Random isotopes in a harmonic chain of linked squares: the zero-point energy

Atoms of mass 1 on the infinite chain of linked squares (rings ABAB, each joined to the next by a link between A sites) have one displacement x each. An A site (1/2 of all) has 2 ring bonds and 1 link bond, and a B site has 2 ring bonds. A bond costs ½K(x_i − x_j)², with K = 4 (ring) and 1 (link). Independently, with probability 1/2, each atom has its mass multiplied by 1/4.
Bound the quantum ground-state energy per atom, e, with ħ = 1.

Bounds and ranges, including those in percent, are rounded outwards (lower ends down, upper ends up). Gaps and other percentages come from the printed bounds.

Let ξ = 1 or 4 be the factor on an atom's inverse mass, so that ξ_k = ⟨ξᵏ⟩ = 5/2, 17/2, 65/2, 257/2. With D the force-constant matrix in mass-weighted coordinates, e = ½ tr √D per atom. This is 1.3115 to 1.3117 if every ξ = 1, and 2.6231 to 2.6233 if every ξ = 4. It is jointly concave in the ξ's and, as a trace norm, jointly convex in their square roots. By Jensen's inequality, the uniform crystal with ξ = 5/2 gives e ≤ 2.074, and that with ξ = 9/4 = ⟨√ξ⟩² gives e ≥ 1.967. The latter is also the energy of two pure domains, up to rounding.

At most μ₀ = 1 mode per atom can have ω > 0. The moments μ_k = tr Dᵏ per atom are sums over closed walks on the atoms. Staying has the weight 9/m on A and 8/m on B, and stepping along a bond −K/m. Using one atom j times brings a factor ξ_j:
μ₁ = (17/2)ξ₁ = 85/4
μ₂ = (145/2)ξ₂ + (65/2)ξ₁² = 6555/8
μ₃ = (1241/2)ξ₃ + (1659/2)ξ₁ξ₂ = 302345/8
μ₄ = (10657/2)ξ₄ + 9442ξ₁ξ₃ + (10403/2)ξ₂² + 1088ξ₁²ξ₂ + 512ξ₁⁴ = 15243865/8

Now 2e sums ω over the modes, and μ_k sums ω²ᵏ. By Hölder's inequality, e ≤ ½√(μ₀μ₁) ≤ 2.3049 and e ≥ ½√(μ₁³/μ₂) ≥ 1.7110. Polynomials that are nonnegative for ω ≥ 0 and have no odd power beyond ω, summed over the modes, do better:
(ω − 3)²(ω − 7)²(ω² + 20ω + 121) = ω⁶ − 137ω⁴ + 9223ω² − 42000ω + 53361 ≥ 0, so 84000e ≤ 53361μ₀ + 9223μ₁ − 137μ₂ + μ₃, or e ≤ 2.0821.
ω(ω − 5)²(ω − 7)²(179ω³ + 4296ω² + 37081ω + 120960) = 179ω⁸ − 27717ω⁶ + 1642929ω⁴ − 56182175ω² + 148176000ω ≥ 0, so 296352000e ≥ 56182175μ₁ − 1642929μ₂ + 27717μ₃ − 179μ₄, or e ≥ 1.8698.

Such polynomials with n double roots need the moments up to μ_2n, and the best roots are Gauss nodes. The moments are exact, from an expansion in the fluctuations of ξ with the listed number of terms.
n | μ_2n/μ_(2n−1) | terms | e ≥ | e ≤ | gap/upper bound | seconds from n − 1 to n
2 | 50.4 | 85 | 1.879 | 2.081 | 9.7% | 0.003
3 | 55.2 | 273 | 1.927 | 2.034 | 5.3% | 0.004
4 | 57.8 | 800 | 1.940 | 2.011 | 3.5% | 0.006
5 | 59.6 | 2098 | 1.951 | 1.999 | 2.4% | 0.009
6 | 60.8 | 5436 | 1.960 | 1.994 | 1.7% | 0.02
8 | 62.6 | 33340 | 1.9739 | 1.9903 | 0.82% | 0.1
10 | 63.9 | 195968 | 1.9765 | 1.9881 | 0.58% | 1
12 | 64.8 | 1092384 | 1.9782 | 1.9864 | 0.41% | 5
13 | 65.1 | 2601104 | 1.9791 | 1.9861 | 0.35% | 14
In all, 1.9791 ≤ e ≤ 1.9861.

The random mixture lies 0.5% to 1.0% above two pure domains, so zero-point motion strictly favours demixing. At other probabilities, with n = 12:
probability | μ₁ | μ₂ | e ≥ | e ≤ | excess over domains
0.1 | 11.05 | 236.175 | 1.4432 | 1.4502 | 0.02% to 0.53%
0.25 | 14.875 | 443.90625 | 1.6455 | 1.6536 | 0.3% to 0.9%
0.75 | 27.625 | 1231.4 | 2.3038 | 2.3109 | 0.3% to 0.7%
0.9 | 31.45 | 1496.175 | 2.4948 | 2.5008 | 0.1% to 0.4%